A one-dimensional cluster ABC with contact forces

The real line holds one particle A of mass 1, one particle B of mass 9 and one particle C of mass 9. H = Σpᵢ²/2mᵢ + Σgᵢⱼδ(xᵢ − xⱼ) over three pairs (ħ = 1), where g(AB) = −3, g(AC) = 0 and g(BC) = −1. Is ABC stable, and where is the bottom E of its spectrum?

Decimal bounds, including those on the margin of stability, are rounded outwards (lower ones down, upper ones up). Percentages come from the printed bounds.

A pair of reduced mass μ has the cusp exp(−κ|x|), with κ = −μg: κ(AB) = 3 × 9/10 = 27/10, κ(AC) = 0 × 9/10 = 0 and κ(BC) = 1 × 9/2 = 9/2. So AB is bound at −½ × 27/10 × 3 = −81/20 and BC is bound at −½ × 9/2 × 1 = −9/4.

Hall–Post: the internal kinetic energy is the sum of the pairs' relative ones with weights (mᵢ + mⱼ)/19, and each weight divides that pair's energy. That gives E ≥ −(81/20)/(10/19) − (9/4)/(18/19) = −1007/100 = −10.0700.

Barta: E is at least the least Hψ/ψ of any positive ψ. The product ψ of the three cusps cancels every δ, and decays in each gap at the rate a = Σκ of the pairs spanning it. With vᵢ = −∂ᵢ ln ψ/mᵢ, the three orderings up to reflection have
ordering | a | v | Hψ/ψ = −Σ½mv² | probability
ABC | 27/10, 9/2 | −27/10, −1/5, 1/2 | −729/200 − 9/50 − 9/8 = −99/20 | 1/2
ACB | 27/10, 36/5 | −27/10, −1/2, 4/5 | −729/200 − 9/8 − 72/25 = −153/20 | 5/16
BAC | 36/5, 9/2 | −4/5, 27/10, 1/2 | −72/25 − 729/200 − 9/8 = −153/20 | 3/16
The least value, in ACB and BAC, proves E ≥ −153/20 = −7.6500. The probabilities go as 1/Πa, and averaging gives E ≤ −63/10 = −6.3000.

The v need not be a gradient. Squaring ∂ᵢ + mᵢvᵢ proves E ≥ −max Σ½mv² whenever the separation speeds of two neighbours, before and after their exchange, add up to at least −2g: 6 for AB, 0 for AC and 2 for BC. The optimum rounds to this, with v reversed and negated in mirror images.
ordering | v | Σ½mv²
ABC | −3.06, −0.24, 0.57 | 6.40305
ACB | −2.45, −0.46, 0.73 | 6.3515
BAC | −0.73, 2.45, 0.46 | 6.3515
In ABC, for instance, AB has 2.82 + 3.18 = 6 with BAC and BC has 0.81 + 1.19 = 2 with ACB. Hence E ≥ −6.40305.

For an upper bound, let the rate in a gap depend freely on the two groups that it separates: a = 2.8 for A–BC, 7 for B–AC and 4.7 for C–AB.
ordering | probability | v | Σ½mv² | contacts Σga
ABC | 0.4828 | −2.8, −19/90, 47/90 | 5.348 | −8.4 − 4.7 = −13.1
ACB | 0.3241 | −2.8, −7/15, 7/9 | 7.622 | −7
BAC | 0.1931 | −7/9, 2.3, 47/90 | 6.594 | −21
The unrounded entries give E ≤ −6.3225, and sums of 3, 8 and 24 such functions give −6.3314, −6.3425 and −6.3453 (0.62 s).

Against E ≤ −6.3453, relative gaps are 59% for Hall–Post, 21% for Barta and 0.46% for the unrounded v, whose bound is −6.3744 (8 ms). Uncertified, the optimum's multipliers (and the trial state) give probability 0.446 (0.467) to ABC, 0.348 (0.338) to ACB and 0.206 (0.195) to BAC, while ⟨δ⟩ is 2.72 (2.71) for AB, 1.71 (1.78) for AC and 4.59 (4.55) for BC.

Thresholds are −81/20 for C + AB, −9/4 for A + BC and 0 for B + AC. So ABC is stable, by at least 2.2953 and at most 2.3244, against C + AB.